9 repelling beads joined by 12 springs

Classical beads a to i move in three dimensions. Each of the springs ab, bc, bd, bf, cd, ce, ch, ef, eg, ei, fg, fh has the energy r²/2, and each of the 36 pairs of beads adds −ln r, r being their distance. Springs can cross. Enclose the lowest energy E₀.

Bounds are rounded outwards (lower ones down, upper ones up), the best c down, and energies in other dimensions up. Gaps come from the printed bounds.

For any w > 0, −ln r ≥ m(w) − wr²/2 with m = (1 + ln w)/2, and equality at w = 1/r². Giving each pair a weight w leaves Σ m(w) plus a quadratic form in the positions, with the matrix Ω = L − L(w), where L is the springs' graph Laplacian and L(w) that of the weights. So Ω ⪰ 0 proves E₀ ≥ Σ m(w).

Equal weights. The degrees are 1, 4, 4, 2, 4, 4, 2, 2, 1, and det(λ − L) = λ(λ − 1)(λ³ − 12λ² + 43λ − 45)(λ⁴ − 11λ³ + 39λ² − 48λ + 17). Its lowest nonzero root, 0.59948, must cover the eigenvalue 9w of L(w), so w = 0.0666 (rounded down) and E₀ ≥ −30.77.

Paths. There are 12, 16, 7, 1 pairs at graph distances D = 1, 2, 3, 4. Try w = c/D². By Cauchy–Schwarz a pair's r² is at most D times the sum of r² along a shortest path, so it loads each spring there by c/D, shared equally among such paths. The loads, divided by c, are
bf ce: 1 + (13/3)/2 + 3/3 + (1/2)/4 = 4.2917
ab ei: 1 + 3/2 + 3/3 + 1/4 = 3.75
bc ef: 1 + (7/3)/2 + (3/2)/3 + (1/2)/4 = 2.7917
cd fg: 1 + 2/2 + (3/2)/3 = 2.5
ch fh: 1 + (7/3)/2 + 1/3 = 2.5
bd eg: 1 + 2/2 + (1/2)/3 = 2.1667
Loads up to 1 keep Ω ⪰ 0, so c ≈ 0.2330. The unrounded c gives m ≈ −0.2283, −0.9215, −1.3269, −1.6146 and E₀ ≥ −28.39. Testing Ω directly allows c = 0.3194, for −22.72.

Free weights. E is convex in the Gram matrix of the beads, so its minimum in 8 dimensions is easy to find, and its unrounded distances give the best w, here rounded down.
pairs | D | r | w | m
ab ei | 1 | 2.035 | 0.241 | −0.2115
bc ef | 1 | 1.470 | 0.462 | 0.1139
bd eg | 1 | 1.286 | 0.604 | 0.2479
bf ce | 1 | 2.367 | 0.178 | −0.3630
cd fg | 1 | 1.549 | 0.416 | 0.0615
ch fh | 1 | 1.429 | 0.489 | 0.1423
ac fi | 2 | 3.489 | 0.0821 | −0.7499
ad gi | 2 | 2.606 | 0.147 | −0.4587
af ci | 2 | 4.250 | 0.0553 | −0.9475
be | 2 | 3.493 | 0.0819 | −0.7511
bg de | 2 | 3.839 | 0.0678 | −0.8456
bh eh | 2 | 2.388 | 0.175 | −0.3715
cf | 2 | 1.595 | 0.393 | 0.0330
cg df | 2 | 3.045 | 0.107 | −0.6175
dh gh | 2 | 2.698 | 0.137 | −0.4939
ae bi | 3 | 5.444 | 0.0337 | −1.1951
ag di | 3 | 5.612 | 0.0317 | −1.2257
ah hi | 3 | 4.259 | 0.0551 | −0.9493
dg | 3 | 4.525 | 0.0488 | −1.0100
ai | 4 | 7.370 | 0.0184 | −1.4977
Ω has the diagonal 0.336, 2.157, 1.818, 0.441, 2.157, 1.818, 0.441, 0.288, 0.336, and exact elimination finds only the positive pivots 0.336, 0.441, 1.52, 0.07, 0.979, 0.05, 0.005, 0.0009. So E₀ ≥ −18.953. Weights of 14 digits (<0.01 s) give −18.919627, and with the best of 150 descents in 3D,
−18.919627 ≤ E₀ ≤ −18.919626.

Relative to the spring energy, which the virial theorem fixes at 18, the gap is 66% with equal weights, 53% with paths, 21% with the best c and under 0.0001% with free weights. The relaxed optimum spans 3 dimensions (numerically), with Σx² = 40.3, 4.47, 3.24 along its principal axes. The best energies found in 1D (−16.8874) and in 2D (−18.6848) obey the same bound.